Casimir bounds for V₁₆ as a 16-site fragment of the triangular lattice

Sites 1, 2, 7, 9, 14, 15, 16 are V³⁺ (s = 1); sites 3, 4, 5, 6, 8, 10, 11, 12, 13 are V⁴⁺ (s = 1/2). H = Σ J Sᵢ·Sⱼ over 27 bonds (model values, cm⁻¹):
J = 60 on 3–4, 3–5, 4–5, 4–6, 5–8, 6–10, 6–11, 8–12, 8–13, 10–11, 11–12, 12–13
J = 20 on 1–3, 2–3, 4–7, 5–7, 6–7, 7–8, 7–11, 7–12, 9–10, 10–15, 13–14, 13–16
J = 10 on 1–2, 9–15, 14–16
Bound E₀, the lowest of its 1,119,744 energies, by splitting H into solvable pieces.

Bounds are rounded outwards (lower ones down, upper ones up). Gaps, the slack and its shares come from the printed numbers.

If H is a sum of pieces, E₀ is at least the sum of their lowest eigenvalues. S(A) sums the spins on the sites A, so S(A)² = Σ s(s+1) + 2Σ Sᵢ·Sⱼ. Two such spins of sizes a and b, coupled to c (written a ⊗ b → c), have S(A)·S(B) = [c(c+1) − a(a+1) − b(b+1)]/2. Images are under the 48 symmetries generated by (1 2), (9 15), (14 16), (4 5)(6 8)(9 14)(10 13)(11 12)(15 16) and (1 9)(2 15)(3 10)(4 6)(5 11)(8 12).

Minimizing each bond, E₀ ≥ −3×10×1×(1 + 1) − 12×20×(1/2)×(1 + 1) − 12×60×(1/2)×(1/2 + 1) = −840. That would need S₇·S(4,5,6,8,11,12) = −6×1 = −6, below its minimum −4.

A star is a site with some of its neighbours. A linear program shares the couplings among stars:
  20 S₄·S(3,5,6,7) ≥ −20×(1/2)×(5/2 + 1) = −35 [6 images]
  15 S₃·S(1,4,5) ≥ −15×(1/2)×(2 + 1) = −22.5 [6 images]
  10 S₄·S(3,5,6) ≥ −10×(1/2)×(3/2 + 1) = −12.5 [6 images]
  5 S₁·S(2,3) ≥ −5×1×(3/2 + 1) = −12.5; likewise S₂·S(1,3), S₉·S(10,15), S₁₄·S(13,16), S₁₅·S(9,10) and S₁₆·S(13,14)
Pairs in several pieces get their full J: 2×5 = 10 on 1–2; 15 + 5 = 20 on 1–3; 20 + 2×15 + 10 = 60 on 3–4; 2×20 + 2×10 = 60 on 4–5, 4–6 (and pairs equivalent by symmetry). So E₀ ≥ −6×35 − 6×22.5 − 6×12.5 − 6×12.5 = −495. No weights do better: ⟨Sᵢ·Sⱼ⟩ = −2 on 1–2; −0.5 on 1–3, 3–4, 4–6, 4–7; −0.25 on 4–5 (and images) obeys all such inequalities at this energy. But it makes S(1,2,3)² = 4.75 + 2×(−2 − 2×0.5) = −1.25, below its minimum 0.75.

Adding triangles:
  10 S₃·S(1,2,4,5) ≥ −10×(1/2)×(3 + 1) = −20; likewise S₁₀·S(6,9,11,15) and S₁₃·S(8,12,14,16)
  20 S₄·S(3,5,6,7) ≥ −20×(1/2)×(5/2 + 1) = −35 [6 images]
  5 S(1,2,3)² ≥ 5×(1/2)×(3/2) = 3.75; likewise S(9,10,15)² and S(13,14,16)²
  10 S(3,4,5)² ≥ 10×(1/2)×(3/2) = 7.5; likewise S(6,10,11)² and S(8,12,13)²
  10 S₄·S(3,6) ≥ −10×(1/2)×(1 + 1) = −10; likewise S₅·S(3,8), S₆·S(4,10), S₈·S(5,13), S₁₁·S(10,12) and S₁₂·S(11,13)
Pairs in several pieces get their full J: 2×10 = 20 on 1–3; 2×20 + 2×10 = 60 on 3–4, 4–6; 3×20 = 60 on 4–5 (and pairs equivalent by symmetry). Subtract the squares' s(s+1) terms, 105×0.75 + 30×2 = 138.75. So E₀ ≥ −3×20 − 6×35 + 3×3.75 + 3×7.5 − 6×10 − 138.75 = −435. Bicliques such as S(3,7)·S(4,5) gain nothing.

S(A)², S(B)² and S(A)·S(B) commute, so mixed pieces are solvable too, bonded or not:
  (40/3) S₃·S(1,2,4,5) + (5/3) S(1,2,4,5)² is least at 1/2 ⊗ 2 → 3/2: (40/3)×(−3/2) + (5/3)×6 = −10 [3 images]
  −(10/3) S(4,5)·S(1,2,3) + (5/6) S(4,5)² + (10/3) S(1,2,3)² is least at 1 ⊗ 1/2 → 3/2: −(10/3)×(1/2) + (5/6)×2 + (10/3)×(3/4) = 5/2 [3 images]
  (135/14) S₄·S(3,5,6) + (45/28) S(3,5,6)² is least at 1/2 ⊗ 3/2 → 1: (135/14)×(−5/4) + (45/28)×(15/4) = −675/112 [6 images]
  −(5/7) S(4,6)·S(5,11) + (5/14) S(4,6)² is least at 1 ⊗ 1 → 2: −(5/7)×1 + (5/14)×2 = 0 [3 images]
  (130/7) S(3,4,5)² ≥ (130/7)×(1/2)×(3/2) = 195/14; likewise S(6,10,11)² and S(8,12,13)²
  20 S₇·S(4,6) + 20 S(4,6)² is least at 1 ⊗ 1 → 0: 20×(−2) + 20×2 = 0 [3 images]
  −(45/14) S₃·S₆ ≥ −(45/14)×(1/2)×(1/2) = −45/56; likewise S₃·S₈, S₄·S₁₀, S₅·S₁₃, S₁₀·S₁₂ and S₁₁·S₁₃
  −(5/2) S₄·S₈ ≥ −(5/2)×(1/2)×(1/2) = −5/8; likewise S₄·S₁₁, S₅·S₆, S₅·S₁₂, S₆·S₁₂ and S₈·S₁₁
Pairs in several pieces get their full J: 20/3 + 10/3 = 10 on 1–2; 40/3 + 20/3 = 20 on 1–3; 10/3 − 10/3 = 0 on 1–4; 260/7 + 40/3 + 135/14 + 45/14 − 10/3 = 60 on 3–4; 45/14 − 45/14 = 0 on 3–6; 260/7 + 2×135/14 + 10/3 + 5/3 − 2×5/7 = 60 on 4–5; 40 + 2×135/14 + 5/7 = 60 on 4–6; 45/14 − 5/7 − 5/2 = 0 on 4–8 (and pairs equivalent by symmetry). Subtract the squares' s(s+1) terms, (4805/14)×(3/4) + 30×2 = 17775/56. So E₀ ≥ −3×10 + 3×5/2 − 6×675/112 + 3×195/14 − 6×45/56 − 6×5/8 − 17775/56 = −2400/7.

Any state's mean energy bounds E₀ from above. A collinear state with 2, 4, 5, 9, 11, 13 down frustrates 1–3, 4–5, 6–7, 6–10, 7–8, 7–12, 8–12, 10–15, 14–16 and gives −9×15 − 9×10 + 6×10 + 3×15 = −120. In a coupled state Sᵢ acts as gᵢS(A) (projection theorem), with g = 1 at first. Joining A to B adds the energy K times the product S(A)·S(B), where K = Σ J gᵢgⱼ over the bonds between them:
  Align S(11,13) to 1: g = 1/2.
  S₉ with S₁₅, 1 ⊗ 1 → 0: product (0 − 2 − 2)/2 = −2, K = 10, energy −20.
  S₁₄ with S₁₆, 1 ⊗ 1 → 0: product (0 − 2 − 2)/2 = −2, K = 10, energy −20.
  S₅ with S₈, 1/2 ⊗ 1/2 → 0: product (0 − 0.75 − 0.75)/2 = −0.75, K = 60, energy −45.
  S(11,13) with S₁₂, 1 ⊗ 1/2 → 1/2: product (0.75 − 2 − 0.75)/2 = −1, K = 2×60×(1/2) = 60, energy −60; g scales by (2 − 1)/0.75 = 4/3 and −1/3.
  S₁ with S₂, 1 ⊗ 1 → 0: product (0 − 2 − 2)/2 = −2, K = 10, energy −20.
  S₃ with S₄, 1/2 ⊗ 1/2 → 0: product (0 − 0.75 − 0.75)/2 = −0.75, K = 60, energy −45.
  S₆ with S(11,12,13), 1/2 ⊗ 1/2 → 1: product (2 − 0.75 − 0.75)/2 = 0.25, K = 60×(2/3) = 40, energy 10; g scales by 1/2 and 1/2.
  S(6,11,12,13) with S₁₀, 1 ⊗ 1/2 → 1/2: product (0.75 − 2 − 0.75)/2 = −1, K = 60×(1/2) + 60×(1/3) = 50, energy −50; g scales by (2 − 1)/0.75 = 4/3 and −1/3.
  S(6,10,11,12,13) with S₇, 1/2 ⊗ 1 → 1/2: product (0.75 − 0.75 − 2)/2 = −1, K = 20×(2/3) + 20×(4/9) + 20×(−2/9) = 160/9, energy −160/9.
So E₀ ≤ −3×20 − 2×45 − 60 + 10 − 50 − 160/9 = −2410/9, with S = 1/2 carried by S(6,7,10,11,12,13).

method | certified E₀ | relative gap to −287.53
27 bonds | ≥ −840.00 | 192%
+ 162 stars | ≥ −495.00 | 72%
+ 12 triangles | ≥ −435.00 | 51%
+ 9 bicliques | ≥ −435.00 | 51%
33 pieces as above | ≥ −342.86 | 19%
SDP, ⟨O†O⟩ ≥ 0 for O linear in the spins (18 moments, <0.1 s) | ≥ −462.51 | 61%
SDP, O quadratic (534 moments, 1 s) | ≥ −307.46 | 6.9%
collinear | ≤ −120.00 | 58%
coupled | ≤ −267.77 | 6.9%
matrix-product state (72 multiplets kept, S = 3/2, 5 s) | ≤ −287.53 | 0

Uncertified ⟨Sᵢ·Sⱼ⟩, averaged over images, in the matrix-product state (coupled state in brackets): −1.000 (−2.000) on 1–2, −0.428 (0.000) on 1–3, −0.161 (−0.347) on 3–4, −0.305 (0.056) on 4–5, −0.333 (−0.417) on 4–6, −0.277 (−0.148) on 4–7. The last split's slack, −287.53 + 342.86 = 55.33, divides among its pieces by how far their means in that state (from unrounded correlations) exceed their minima:
piece | mean | minimum | share with images
20 S₇·S(4,6) + 20 S(4,6)² | 5.6 | 0 | 30%
(130/7) S(3,4,5)² | 18.5 | 195/14 | 25%
(135/14) S₄·S(3,5,6) + (45/28) S(3,5,6)² | −4.13 | −675/112 | 21%
−(45/14) S₃·S₆ | 0.02 | −45/56 | 9%
−(10/3) S(4,5)·S(1,2,3) + (5/6) S(4,5)² + (10/3) S(1,2,3)² | 4.14 | 2.5 | 9%
−(5/7) S(4,6)·S(5,11) + (5/14) S(4,6)² | 0.51 | 0 | 3%
−2.5 S₄·S₈ | −0.39 | −0.625 | 3%
(40/3) S₃·S(1,2,4,5) + (5/3) S(1,2,4,5)² | −9.75 | −10 | 1%
Rounding makes the shares total 101%.